Building a superpotential for the cubic soft-core Coulomb potential, one function at a time

In the continuum in three dimensions, H = −½∇² + V(r) in atomic units, with V(r) = −1/(r³ + 1)^(1/3). Bound the lowest level E with ℓ = 3 and with ℓ = 6 by factorizing H. Errors are relative to the binding energy.

Bounds are rounded outwards (lower ones down, upper ones up). Errors come from the printed numbers, unless stated otherwise; those marked "under" are worst cases, rounded up.

For ℓ = 3 and any φ(r), let A = d/dr − 4/r + φ. On reduced radial functions H = ½A†A + L, where L = V + ½(φ′ + 8φ/r − φ²), so E ≥ inf L (Barta), as A†A ≥ 0. If the solution of Au = 0 has a finite norm and energy, it gives the upper bound ⟨L⟩. Maximizing inf L is a convex problem. Of 27 candidate terms, each step adds the one that does best and can be rounded and proved in interval arithmetic, with near ties going to the shorter formula. A few of the others, picked by rank, are compared with it, using unrounded and uncertified optima. The tables give each step's bounds, L at a few radii, and the time to round and prove the lower bound. Errors are measured from the middle of the node count's interval.

1. Alone, a constant leaves an error of 0.024%. Using 1/(50 + r) instead would make it 260 times as large, and using e^(−0.02r) instead would make it 350 times as large. With φ = 0.2499, L = 0.9996/r − 0.031225005 − 1/(1 + r³)^(1/3) ≥ −0.0312451, tightest at r ≈ 15. Here u = r⁴ exp(−0.2499r).
2. Adding r/√(25 + r²) removes 73% of the error. That gain would be 99% as large with e^(−0.2r), 64% with r e^(−0.01r²) and under 1% with 1/r. With φ = 0.2478 + 0.00215r/√(25 + r²), L = 0.9912/r − 0.03070242 − 1/(1 + r³)^(1/3) + 0.009675/√(25 + r²) − 0.00053277r/√(25 + r²) − 0.00000231125r²/(25 + r²) − 0.001075r²/(25 + r²)^(3/2) ≥ −0.0312397, tightest at r ≈ 12. Here u = r⁴ exp(−0.2478r − 0.00215√(25 + r²)).
3. Adding r/√(100 + r²) removes 53% of the error. That gain would be 84% as large with r e^(−0.04r²), 78% with r/(25 + r²) and 62% with 1/√r. With φ = 0.246 + 0.00476r/√(25 + r²) − 0.00083r/√(100 + r²), φ′ = 0.119/(25 + r²)^(3/2) − 0.083/(100 + r²)^(3/2) and L ≥ −0.03123863, tightest at r ≈ 8.7 and 20.

A validated node count gives −0.0312376693 < E < −0.0312376692.
step | lower | error | upper | error | L(6) | L(12) | L(17) | L(24) | L(40) | time
1 | −0.0312451 | 0.024% | −0.031237652 | 0.000055% | −0.031035 | −0.0312423 | −0.0312445 | −0.0312407 | −0.0312349 | 20 ms
2 | −0.0312397 | 0.0065% | −0.0312376640 | 0.000017% | −0.0311658 | −0.0312397 | −0.0312392 | −0.0312392 | −0.0312395 | 80 ms
3 | −0.03123863 | 0.0031% | −0.0312376666 | 8.5×10⁻⁶% | −0.0312161 | −0.03123808 | −0.03123855 | −0.03123847 | −0.03123726 | 90 ms

Refitting without one term multiplies the final unrounded error by 13000 (a constant), 3.6 (r/√(25 + r²)) and 2.1 (r/√(100 + r²)). At step 3 the dual optimum (uncertified), the lowest-energy distribution that these terms can't rule out, puts probabilities 0.159 and 0.841 at r ≈ 8.70 and 19.0. Its ⟨r⟩ ≈ 17.4 and ⟨V⟩ ≈ −0.0625 compare with the true 18.0 and −0.0624.

For ℓ = 6, L = V + ½(φ′ + 14φ/r − φ²).

1. Alone, a constant leaves an error of 0.00038%. Using 1/(200 + r) instead would make it 8300 times as large, and using e^(−0.005r) instead would make it 10000 times as large. With φ = 0.142856, L = 0.999992/r − 0.010203918368 − 1/(1 + r³)^(1/3) ≥ −0.010204028, tightest at r ≈ 55. Here u = r⁷ exp(−0.142856r).

A validated node count gives −0.0102039892 < E < −0.0102039891.
step | lower | error | upper | error | L(20) | L(39) | L(51) | L(66) | L(90) | time
1 | −0.010204028 | 0.00038% | −0.01020398917 | under 7×10⁻⁷% | −0.01020224 | −0.010203979 | −0.010204026 | −0.010204022 | −0.010204002 | 20 ms

These factorizations alone put the excitation energy between 0.0210336 and 0.0210347.